One electron on the bare nuclei of methyl formate

The 8 nuclei of C₂H₄O₂ are fixed by this idealized Z-matrix, in bohr and degrees:
C1
O2 C1 2.7
C3 O2 2.55 C1 114
O4 C3 2.3 O2 127 C1 0
H5 C1 2.05 O2 111 C3 60
H6 C1 2.05 O2 108 C3 180
H7 C1 2.05 O2 111 C3 −60
H8 C3 2.1 O2 109 C1 180
One nonrelativistic electron in ℝ³ has H = −½Δ − Σ Zᵢ/rᵢ in atomic units. We enclose the deepest levels of this ion, C₂H₄O₂³¹⁺.

Bounds are rounded outwards (lower ones down, upper ones up). Percentages come from the printed numbers.

Near a nucleus Z, the other 7 attract by Φ + U₁ + U₂ + …, where the multipole Uₗ has the angular mean square (Mₗrˡ)²/(2l+1), so M₁ is the field. Its 1s level should be near e = −Z²/2 − Φ. Distances are shown rounded, but all sums use them unrounded.
C1: Φ = 8/2.7 + 6/4.40 + 8/5.07 + 3×1/2.05 + 1/6.21 ≈ 7.527, so e ≈ −25.527. The fields, 1.1 from O2, 0.31 from O4, 0.31 from C3, 0.24 from H5 and 3 more, combine to M₁ = 1.37; M₂ = 0.350 and M₃ = 0.245.
O2: Φ = 6/2.7 + 6/2.55 + 8/4.34 + 2×1/3.93 + 1/3.86 + 1/3.79 ≈ 7.449, so e ≈ −39.449. The fields, 0.92 from C3, 0.82 from C1, 0.42 from O4, 0.069 from H8 and 3 more, combine to M₁ = 1.42; M₂ = 0.476 and M₃ = 0.228.
C3: Φ = 6/4.40 + 8/2.55 + 8/2.3 + 2×1/4.96 + 1/6.12 + 1/2.1 ≈ 9.021, so e ≈ −27.021. The fields, 1.5 from O4, 1.2 from O2, 0.31 from C1, 0.23 from H8 and 3 more, combine to M₁ = 1.36; M₂ = 0.815 and M₃ = 0.424.
O4: Φ = 6/5.07 + 8/4.34 + 6/2.3 + 2×1/5.05 + 1/7.08 + 1/3.89 ≈ 6.429, so e ≈ −38.429. The fields, 1.1 from C3, 0.42 from O2, 0.23 from C1, 0.066 from H8 and 3 more, combine to M₁ = 1.78; M₂ = 0.571 and M₃ = 0.221.

Cutting space into disjoint balls and their exterior, with Neumann conditions, lowers every level. For a nucleus alone in a ball of radius d, the slopes of hydrogen's regular s and p solutions at Zd give floors, in units of Z²: O (d = 0.7) has its first two levels above −0.503×64 and −0.181×64; C (d = 0.9) has its first two levels above −0.504×36 and −0.183×36; H (d = 0.6) has no level under −2.557. In O2's ball the others attract by at most Σ Z/(distance − 0.7) ≈ 6/2 + 6/1.85 + 8/3.64 + 2×1/3.23 + 1/3.16 + 1/3.09, which rounds up to 9.7. The exterior's potential is harmonic, so it is lowest on some ball's surface. For each ball, here are that attraction, the floors under its first two levels, and the floor under the potential on its surface.
ball | others | first | second | surface
C1 | 10.9 | −29.1 | −17.5 | −17.6
O2 | 9.7 | −41.9 | −21.3 | −21.2
C3 | 13.8 | −32.0 | −20.4 | −20.5
O4 | 8.3 | −40.5 | −19.9 | −19.8
H5 (the worst H) | 10.7 | −13.3 | – | −12.4
So at most 4 levels lie under ρ = −21.3, set by O2's second level, and the ground energy is at least −41.9, against −512 for the united atom.

With that count, Temple's lower bound lies about σ²/(−21.3 − e) under the energy of a trial function with variance σ². A plain 1s has σ² ≈ M₁²/Z² + 9M₂²/2Z⁴ + 45M₃²/Z⁶. The factor 1 + Σ Uₗ(1/(lZ²) + r/((l+1)Z)), over l ≤ L, cancels those multipoles and gains about 9M₁²/4Z⁴ + 15M₂²/2Z⁶ + 525M₃²/8Z⁸.
C1: σ² ≈ 1.37²/36 + 0.350²/288 + 0.245²/1037 ≈ 0.053, and with every remainder bounded it is at most 0.054, costing 0.054/4.23 = 0.013. Polarizing gains 0.0033 + 2.0×10⁻⁵ + 2.3×10⁻⁶, and leaves σ² ≤ 0.00090, 0.00021, 0.00013 for L = 1, 2, 3.
O2: σ² ≈ 1.42²/64 + 0.476²/910 + 0.228²/5825 ≈ 0.032, and with every remainder bounded it is at most 0.032, costing 0.032/18.1 = 0.0018. Polarizing gains 0.0011 + 6.5×10⁻⁶ + 2.0×10⁻⁷, and leaves σ² ≤ 0.00028, 2.1×10⁻⁵, 9.7×10⁻⁶ for L = 1, 2, 3.
C3: σ² ≈ 1.36²/36 + 0.815²/288 + 0.424²/1037 ≈ 0.054, and with every remainder bounded it is at most 0.055, costing 0.055/5.72 = 0.0096. Polarizing gains 0.0032 + 0.00011 + 7.0×10⁻⁶, and leaves σ² ≤ 0.0028, 0.00041, 0.00015 for L = 1, 2, 3.
O4: σ² ≈ 1.78²/64 + 0.571²/910 + 0.221²/5825 ≈ 0.050, and with every remainder bounded it is at most 0.050, costing 0.050/17.1 = 0.0029. Polarizing gains 0.0017 + 9.3×10⁻⁶ + 1.9×10⁻⁷, and leaves σ² ≤ 0.00051, 3.8×10⁻⁵, 2.6×10⁻⁵ for L = 1, 2, 3.

Lehmann's method treats the 4 functions together: if (H−λ)(H−ρ) is negative on the span of m of them, m levels lie between λ and ρ. Terms between sites are bounded by Cauchy–Schwarz. This and Ritz's upper bounds take 0.4 s of interval arithmetic. The table has each level's enclosure without polarization, its widths before rounding as L grows, and the best enclosure.
level | near | L=0 | widths at L=1, 2, 3 | best | width/Φ
1 | O2 | [−39.4506, −39.4488] | 2×10⁻⁵, 1×10⁻⁶, 5×10⁻⁷ | [−39.4499500, −39.4499495] | 7×10⁻⁶%
2 | O4 | [−38.4321, −38.4290] | 3×10⁻⁵, 2×10⁻⁶, 1×10⁻⁶ | [−38.430840, −38.430837] | 5×10⁻⁵%
3 | C3 | [−27.0303, −27.0206] | 0.0005, 7×10⁻⁵, 3×10⁻⁵ | [−27.02403, −27.02400] | 0.0003%
4 | C1 | [−25.540, −25.527] | 0.0002, 5×10⁻⁵, 3×10⁻⁵ | [−25.53058, −25.53054] | 0.0005%

The O levels spread over at least 1.01, from O2 up to O4. The C levels spread over at least 1.49, from C3 up to C1. To more digits C3's e is in [−27.0206647, −27.0206646], so level 3 lies between 0.00333 and 0.00337 below it. The balls' −41.9 was 6.2% too low.